Two-sided bounds on the π ionization energies of 4-methylimidazole

4-Methylimidazole, C₄H₆N₂, has the SMILES Cc1c[nH]cn1, whose order numbers its heavy atoms. Its heavy atoms are held planar, with these (x, y, z) in Å and their images under x → −x: C1 (0, 0.23, 1.91), C2 (0, 0.13, 0.41), C3 (0, −0.99, −0.37), N4 (0, −0.54, −1.68), C5 (0, 0.83, −1.62), N6 (0, 1.26, −0.39), H on C1 (−0.88, 0.78, 2.27), H on C1 (0, −0.76, 2.37). The other hydrogens lie on the outer bisectors, with C–H = 1.09 Å and N–H = 1.01 Å. π means odd in x. Ĥ is the Coulomb Hamiltonian of 8 π electrons (36 more are frozen) in 7 orbitals: π₁² π₂² π₃² π₄² of Hartree–Fock (RHF) in cc-pVDZ, and the 3 virtual π combinations closest to the STO-3G space. Its rounded integrals define a finite-basis problem, not the continuum one. Energies are in eV, with totals counted from E(RHF) = −263.877 Eh. The Fock levels are π₁ −16.25 (29% on N4), π₂ −14.75 (41% on C1), π₃ −10.47 (46% on N6), π₄ −8.38 (39% on C3), π₅ 7.68 (38% on C5), π₆ 9.34 (37% on C2) and π₇ 18.09 (47% each on C1 and H). Percentages are uncertified weights of orbitals on atoms (all H together) and, below, of vectors in excitations i → a of the RHF determinant (only the largest are listed).

ψ is the lowest of 490 ¹A′ states (in Cs). Bound the vertical ionization energies I₁ ≤ I₂ ≤ …, counted within each symmetry, to ²A″ states of C₄H₆N₂⁺ in the same orbitals, with trial spaces of up to n + 1 holes and n particles (1h, 2h1p, …) and sharp floors under higher levels. Bounds are rounded outwards. Widths are taken from the printed bounds; other table entries, intermediate steps and diagnostics use unrounded values.

As exceptions, the intervals for I + ε and comparisons between bounds come from the printed numbers. In the tables, the Ritz value θ₁ is an upper bound, and so is rounded up.

A converged Temple bound fixes ψ's energy at −1.5716. Counted from there, Ritz values θ_j are upper bounds on I_j. Let W be the Gram matrix of their residuals, with W₁₁ = σ₁². Let β_m be level m + 1, rounded down after an untimed diagonalization and proved by a Cholesky factorization, so that I_(m+1) ≥ β_m. If θ_m < β_m, the eigenvalues of the m×m matrix θ_j δ_jk − W_jk/√((β_m − θ_j)(β_m − θ_k)) are lower bounds on I₁ to I_m (Lehmann; Temple for m = 1).

²A″ has 784 states, beginning with 92% π₄ hole, 87% π₃ hole, 40% π₂ hole and 48% π₂ hole, and β₁ = 9.81, β₂ = 13.66 and β₃ = 14.99. The bare π₄ hole has θ = 8.379 + 1.572, and 22% of its variance is from 2h1p terms; its largest part is 15% π₂² π₄ → π₇². At 3h2p, θ₁ = 8.481, θ₂ = 9.929, W₁₁ = 2.897, W₂₂ = 4.813 and |W₁₂| = 0.04849. Temple gives I₁ ≥ 8.481 − 2.897/(9.81 − 8.481) ≈ 6.30. For m = 2 the diagonal is 8.481 − 2.897/5.179 = 7.92 and 9.929 − 4.813/3.731 = 8.64, and the coupling 0.04849/√(5.179×3.731) = 0.0110, so I₁ ≥ 7.92 and I₂ ≥ 8.63.
space | size | ms | θ₁ | σ₁ | I₁ ≥ (m = 1) | I₁ ≥ (m = 2) | I₁ ≥ (m = 3) | I₂ without β₁ | I₃ without β₂
1h | 4 | 1 | 9.96 | 6.05 | – | −16.59 | – | [0.12, 12.05] | ≤ 16.32
2h1p | 52 | 1 | 9.44 | 5.42 | −67.91 | −1.71 | – | [2.50, 11.07] | ≤ 15.14
3h2p | 244 | 4 | 8.49 | 1.70 | 6.30 | 7.92 | 7.41 | [8.63, 9.93] | [9.12, 13.85]
4h3p | 540 | 18 | 8.44 | 1.03 | 7.66 | 8.22 | 8.26 | [9.49, 9.85] | [12.00, 13.71]
5h4p | 732 | 41 | 8.4158 | 0.201 | 8.3867 | 8.4080 | 8.4096 | [9.801, 9.816] | [13.598, 13.666]
6h5p | 780 | 49 | 8.4154 | 0.0733 | 8.4114 | 8.4143 | 8.4145 | [9.8119, 9.8149] | [13.648, 13.665]
At 5h4p, m = 3 is 4.7 times as tight as Temple.

The best bounds, including those from β, compare with Koopmans' theorem (ε is the Fock level, as rounded) as follows, for the distinct tabulated levels enclosed to within 2 eV:
state | largest part | I | width/I | Koopmans' −ε | I + ε
1 ²A″ | 92% π₄ hole | [8.4145, 8.4154] | 0.011% | 8.38 | [0.0345, 0.0354]
2 ²A″ | 87% π₃ hole | [9.8119, 9.8149] | 0.031% | 10.47 | [−0.6581, −0.6551]
3 ²A″ | 40% π₂ hole | [13.66, 13.665] | 0.037% | – | –